Seven particles with a nuclear force without exchange: the lowest level of each permutation symmetry

Seven particles of equal mass move in the three-dimensional continuum at zero total momentum, with H = Σpᵢ²/2m + Σv(rᵢⱼ) over 21 pairs and v(r) = −57 exp(−0.7r)/r. Units are MeV and fm, with ħ²/m = 41.47. Functions of their positions are sorted by Young diagrams, from the symmetric [7] to the antisymmetric [1,1,1,1,1,1,1]. Bound the bottom E of the spectrum for each diagram with at most four columns (as spin and isospin require of nucleons). Which orderings follow?

Bounds are rounded outwards (lower ones down, upper ones up). Gaps come from the printed numbers.

Pairs. At zero total momentum H is the sum over pairs of ap² + v with a = 82.94/7 (Hall–Post), so an even pair is above that operator's lowest even level, and an odd pair above its lowest odd one (0 if there is none). These are at least −36.12 and 0. On average, even pairs outnumber odd ones by the diagram's content, Σ(column − row).
Stars. H is also half the sum, over each choice of a central particle, of the others moving independently around it in ap² + v with a = 41.47/6 (Lévy-Leblond). They must fill its levels as if each column of the diagram were one kind of fermion. Let Fₙ be the sum of the lowest n states; labels such as 1p count the levels within a partial wave. A column of length n then contributes [(7 − n)Fₙ + nFₙ₋₁]/2. The lowest states are at or above −82.23 (1s), −4.80 (2s), −3.14 (1p ×3) and 0 (the continuum).
diagram | content | even, odd pairs | pairs: E ≥
[4,3] | 6 | 13.5, 7.5 | −487.7
[4,2,1] | 3 | 12, 9 | −433.5
[4,1,1,1] | 0 | 10.5, 10.5 | −379.3
[3,3,1] | 1 | 11, 10 | −397.4
[3,2,2] | −1 | 10, 11 | −361.2
[3,2,1,1] | −3 | 9, 12 | −325.1
[3,1,1,1,1] | −7 | 7, 14 | −252.9
[2,2,2,1] | −6 | 7.5, 13.5 | −270.9
[2,2,1,1,1] | −9 | 6, 15 | −216.8
[2,1,1,1,1,1] | −14 | 3.5, 17.5 | −126.5
[1,1,1,1,1,1,1] | −21 | 0, 21 | 0
Stars beat pairs for none of these; for [1,1,1,1,1,1,1] they give 3.5 F₆ ≥ −337.6.

Upper bounds come from one determinant for each column, a product that has exactly that symmetry because the columns fill nested sets of oscillator orbitals, the lowest being exp(−r²/2s), filled in the order x, y, z, xx, xy, xz, yy, …. With Q quanta, their internal kinetic energy is 41.47(Q + 9)/2s, and their potential energy is a sum of Talmi integrals Iₖ, the means of v in the densities r²ᵏ exp(−r²/2s). The gap to the best lower bound is relative to the size of the lower bound. Where no s binds, separated particles give 0.
diagram | Q | ⟨V⟩ | s | E ≤ | gap
[4,3] | 3 | (51/4)I₀ + 6I₁ + (9/4)I₂ | 0.564 | −99.3 | 80%
[4,2,1] | 3 | (23/2)I₀ + (17/2)I₁ + I₂ | 0.596 | −85.6 | 80%
[4,1,1,1] | 3 | (21/2)I₀ + (21/2)I₁ | 0.625 | −74.9 | 80%
[3,3,1] | 4 | (39/4)I₀ + (17/2)I₁ + (11/4)I₂ | 0.985 | −24.6 | 94%
[3,2,2] | 4 | 9I₀ + 10I₁ + 2I₂ | 1.04 | −18.7 | 95%
[3,2,1,1] | 4 | (33/4)I₀ + (23/2)I₁ + (5/4)I₂ | 1.11 | −13.0 | 96%
[3,1,1,1,1] | 5 | (27/4)I₀ + (109/8)I₁ − 2I₂ + (21/8)I₃ | – | 0 | –
[2,2,2,1] | 5 | 6I₀ + (25/2)I₁ + (5/2)I₂ | – | 0 | –
[2,2,1,1,1] | 6 | (81/16)I₀ + (231/16)I₁ − (33/16)I₂ + (57/16)I₃ | – | 0 | –
[2,1,1,1,1,1] | 7 | (25/8)I₀ + (67/4)I₁ − (35/8)I₂ + (11/2)I₃ | – | 0 | –
[1,1,1,1,1,1,1] | 9 | (157/8)I₁ − (31/4)I₂ + (73/8)I₃ | – | 0 | –

What follows. The bounds order 6 of the 55 pairs of diagrams: [4,3], [4,2,1], [4,1,1,1], [3,3,1], [3,2,2] and [3,2,1,1] are below [1,1,1,1,1,1,1].